Ising model on the stacked honeycomb lattice, with J₁, J₂, J₃, J₄ and h

The infinite stacked honeycomb lattice consists of the integer points (x, y, z) with x − y not divisible by 3, with metric R² = x² + xy + y² + 2z². Each site has a spin σ = ±1, and H = Σ J σᵢσⱼ − Σ h σᵢ, counting each pair once, with couplings labelled by symmetry class.

class | R² | example | pairs per site
1 | 1 | (1,0,0) to (0,1,0) | 3/2
2 | 2 | (1,0,0) to (1,0,1) | 1
3 | 3 | (0,1,0) to (1,0,1), Δz = ±1 | 3
4 | 4 | (−1,0,0) to (1,0,0) | 3/2

Bound the ground-state energy per site, E₀, for (J₁, J₂, J₃, J₄, h) = (3, −1, 1, −1, 11), (8, −8, 4, −9, 14), (4, −2, 1, −2, 9) and (4, 3, 1, −1, 20).

With spatial averages M = ⟨σ⟩ and C = ⟨σᵢσⱼ⟩, the energy per site is E = (3/2)J₁C₁ + J₂C₂ + 3J₃C₃ + (3/2)J₄C₄ − hM. An inequality that holds in every state of a small cluster can be averaged over all the cluster's symmetry images. That makes it a linear constraint on these moments in any configuration, periodic or not. Below, a, b, c, … are the values on a cluster's sites, in order, and brackets give the classes of their pairs. Each step adds a constraint that the last optimum violates, and minimizes E again. The steps were picked from a wider search, with the final certificate known.

For (3, −1, 1, −1, 11), E = −11M + (9/2)C₁ − C₂ + 3C₃ − (3/2)C₄. Term by term, E ≥ −21 at the moments (M, C₁, C₂, C₃, C₄) = (1, −1, 1, −1, 1).
On the pair a (1,0,0), b (0,1,0) [in class 1], L₁ = ⟨(1−a)(1−b)⟩ = 1 − 2M + C₁ ≥ 0. It was −2 at the last optimum; now linear programming gives E ≥ −12 at (1, 1, 1, −1, 1).
On (0,1,0), (1,0,1) [in class 3], L₂ = ⟨(1−a)(1−b)⟩ = 1 − 2M + C₃ ≥ 0. It was −2; now E ≥ −10 at (0, −1, 1, −1, 1).
On the tetrahedron a (2,0,0), b (0,2,0), c (0,1,0), d (1,0,1) [bc in class 1; cd, da in 3; ab in 4], one of a = b, b ≠ c, c ≠ d, d ≠ a must fail. Their failure rates obey (1 − C₄)/2 + (1 + C₁)/2 + 2(1 + C₃)/2 ≥ 1, or L₃ = 2 + C₁ + 2C₃ − C₄ ≥ 0. It was −2; now E ≥ −26/3 at (1/3, −1/3, 1, −1/3, 1).
On a (1,0,0), b (2,0,0), c (−1,1,0), d (0,1,0), e (0,2,0), add these lines, whose means follow the arrows:
  −(a + c + d + e) → −4M
  3ab + ad + cd + de → 6C₁
  −3be → −3C₄
  ac + ce − 2ae → 0, in a further class 3′, with R² = 3
Over 2⁵ states the least sum is −5, so L₄ = 5 − 4M + 6C₁ − 3C₄ ≥ 0. It was −4/3; now E ≥ −8 at (1/2, 0, 1, 0, 1).
The certificate is E + 8 = (3/2)L₁ + 3L₂ + (1/2)L₄ + (1 − C₂), in which no term is negative. From above, a search of periodic cells suggests σ = −1 only at (0,1,0), (2,1,0), with periods (0,0,1), (2,2,0), (−2,4,0) (8-site cell). Per cell 6 of 12, 0 of 8, 12 of 24 and 0 of 12 pairs are antiparallel, which matches the optimum, so E₀ = −8.
Relative to the ordering energy (a uniformly random configuration’s energy minus this one’s), 8, the gap went 163%, 50%, 25%, 8.3%, 0, and dropping one constraint reopens it to 31% (L₁), 50% (L₂) or 8.3% (L₄). For general couplings the multipliers are (3h − 3J₁ − 18J₃)/4 on L₁, 3J₃ on L₂, (3J₁ + 6J₃ − h)/8 on L₄, −J₂ on (1 − C₂) and (3h − 9J₁ − 18J₃ − 12J₄)/8 on (1 − C₄). Varying h alone, the proof holds for 11 ≤ h ≤ 15. Below 11 the structure is beaten by σ = −1 only at (0,−1,0), (2,0,0), (4,0,0), (0,1,0), (5,1,0), (1,2,0), with periods (0,0,1), (3,3,0), (−3,6,0) (18-site cell), with moments (1/3, −1/3, 1, −1/3, 5/9). Above 15 it is beaten by σ = +1 everywhere, with moments (1, 1, 1, 1, 1).

For (8, −8, 4, −9, 14), E = −14M + 12C₁ − 8C₂ + 12C₃ − (27/2)C₄. With L₁ to L₄, E ≥ −453/14 at (2/7, −1/7, 1, −3/7, 1).
On (1,0,0), (0,1,0), (1,0,1) [ab in 1; ac in 2; bc in 3], ⟨(b+c−a)²⟩ = 3 − 2C₁ − 2C₂ + 2C₃ ≥ 1, as the sum is odd, so L₅ = 1 − C₁ − C₂ + C₃ ≥ 0. It was −2/7; now E ≥ −421/14 at (2/7, −1/7, 5/7, −3/7, 1).
On a (1,0,0), b (2,0,0), c (−1,1,0), d (0,2,0), e (1,0,1), f (0,1,1), add:
  −(c + d + e + f) → −4M
  ab + ef → 2C₁
  2be + cf + df → 4C₃
  −3bd → −3C₄
  cd − ad → 0, in class 3′
  ce − de → 0, in a further class 5, with R² = 5
Over 2⁶ states the least sum is −5, so L₆ = 5 − 4M + 2C₁ + 4C₃ − 3C₄ ≥ 0. It was −8/7; now E ≥ −59/2 at (0, −1/3, 1, −1/3, 1).
The certificate is E + 59/2 = L₃ + 3L₄ + 8L₅ + (1/2)L₆ + 2(1 − C₄). Take σ = −1 only where x + y ≡ 0 mod 2 (4-site cell). Per cell 4 of 6, 0 of 4, 8 of 12 and 0 of 6 pairs are antiparallel, which matches the optimum, so E₀ = −59/2.
Relative to the ordering energy, 59/2, the gap went 9.7%, 1.9%, 0, and dropping one constraint reopens it to 6.8% (L₃), 14% (L₄) or 1.9% (L₆). Dropping just L₅ costs nothing. For general couplings the multipliers are (J₁ + 2J₃ − h)/2 on L₃, (J₁ − J₂ − J₃)/4 on L₄, −J₂ on L₅, (J₂ + J₃ + h − J₁)/4 on L₆ and (−2J₁ − 4J₃ − 6J₄ − h)/4 on (1 − C₄). Varying h alone, the proof holds for 12 ≤ h ≤ 16. Above 16 the structure is beaten by σ = −1 only at (0,1,0), (2,1,0), with periods (0,0,1), (2,2,0), (−2,4,0) (8-site cell), with moments (1/2, 0, 1, 0, 1).

For (4, −2, 1, −2, 9), E = −9M + 6C₁ − 2C₂ + 3C₃ − 3C₄. With L₁ to L₆, E ≥ −49/5 at (1/5, −3/5, 1, −3/5, 1/5).
On a (2,−2,0), b (0,−1,0), c (1,−1,0), d (3,−1,0), e (1,0,0), f (2,0,0), g (−1,1,0), k (0,1,0), l (2,1,0), m (0,2,0), add:
  −(a + b + d + g + l + m) − 2(c + f + k) − 4e → −16M
  4(ce + ef + ek) + 3(ac + bc + df + fl + gk + km) → 30C₁
  −2(af + bk + cd + cg + fm + kl) → −12C₄
  2(ab + dl + gm) − 2(ad + bg + lm) → 0, in class 3′
Over 2¹⁰ states the least sum is −22, so L₇ = 11 − 8M + 15C₁ − 6C₄ ≥ 0. It was −4/5; now E ≥ −29/3 at (1/3, −1/3, 1, −1/3, 5/9).
The certificate is E + 29/3 = (5/2)L₂ + (2/3)L₄ + (1/2)L₅ + (1/6)L₇ + (3/2)(1 − C₂). Take σ = −1 only at (0,−1,0), (2,0,0), (4,0,0), (0,1,0), (5,1,0), (1,2,0), with periods (0,0,1), (3,3,0), (−3,6,0) (18-site cell). Per cell 18 of 27, 0 of 18, 36 of 54 and 6 of 27 pairs are antiparallel, which matches the optimum, so E₀ = −29/3.
Relative to the ordering energy, 29/3, the gap went 1.4%, 0, and dropping one constraint reopens it to 1.4% (L₇). Dropping just L₂, L₄ or L₅ costs nothing. The simpler choice of σ = −1 only at (0,1,0), (2,1,0), with periods (0,0,1), (2,2,0), (−2,4,0) (8-site cell) has moments (1/2, 0, 1, 0, 1), so the certificate's nonzero term is L₇ = 1, and it lies (1/6)·1 = 1/6 above the lower bound.

For (4, 3, 1, −1, 20), E = −20M + 6C₁ + 3C₂ + 3C₃ − (3/2)C₄. With L₁ to L₇, E ≥ −31/2 at (1, 1, −1, 1, 1).
On (1,0,0), (1,0,1) [in class 2], L₈ = ⟨(1−a)(1−b)⟩ = 1 − 2M + C₂ ≥ 0. It was −2; now E ≥ −23/2 at (1/2, 0, 0, 0, 1).
On a (1,0,0), b (2,0,0), c (0,1,0), d (1,2,0), e (2,0,1), f (0,1,1) [ab, ac in 1; be, cf in 2; ae, af in 3; bc, bd, cd, ef in 3′; ad in 4; bf, ce, de, df in 5], ⟨(2a+b+c−d+e+f−2)²⟩ = 13 − 20M + 8C₁ + 4C₂ + 8C₃ − 4C₄ ≥ 1, so L₉ = 3 − 5M + 2C₁ + C₂ + 2C₃ − C₄ ≥ 0. It was −1/2; now E ≥ −111/10 at (3/5, 1/5, 1/5, 1/5, 1).
On a (1,−1,0), b (1,0,0), c (2,0,0), d (−1,1,0), e (0,1,0), f (0,2,0), g (1,−1,1), k (1,0,1), l (2,0,1), m (0,1,1), add:
  −5(a + c + e + g + l + m) − 8(b + k) → −46M
  3(ab + bc) + be + de + ef + gk + kl + km → 12C₁
  4bk + ag + cl + em → 7C₂
  3(ak + ck) + bg + bl + bm + dm + ek + fm → 12C₃
  −3(ad + cf) → −6C₄
  df + gl + gm + lm − 2(bd + bf) → 0, in class 3′
  al + cg + eg + el − 2(dk + fk) → 0, in class 5
Over 2¹⁰ states the least sum is −25, so L₁₀ = 25 − 46M + 12C₁ + 7C₂ + 12C₃ − 6C₄ ≥ 0. It was −12/5; now E ≥ −21/2 at (3/4, 1/2, 1/2, 1/2, 1).
The certificate is E + 21/2 = 3L₁ + (5/4)L₈ + (1/4)L₁₀. Take σ = −1 only at (0,1,0), (2,1,0), with periods (0,0,2), (2,2,0), (−2,4,0) (16-site cell). Per cell 6 of 24, 4 of 16, 12 of 48 and 0 of 24 pairs are antiparallel, which matches the optimum, so E₀ = −21/2.
Relative to the ordering energy, 21/2, the gap went 48%, 9.5%, 5.7%, 0, and dropping one constraint reopens it to 40% (L₁), 24% (L₈) or 5.7% (L₁₀). The simpler choice of σ = −1 only where 2x − 2y + 3z ≡ 2 mod 6 (4-site cell) has moments (1/2, 0, 0, 0, 0), so the certificate's nonzero term is L₁₀ = 2, and it lies (1/4)·2 = 1/2 above the lower bound.

The searches whose results were kept took 2 s.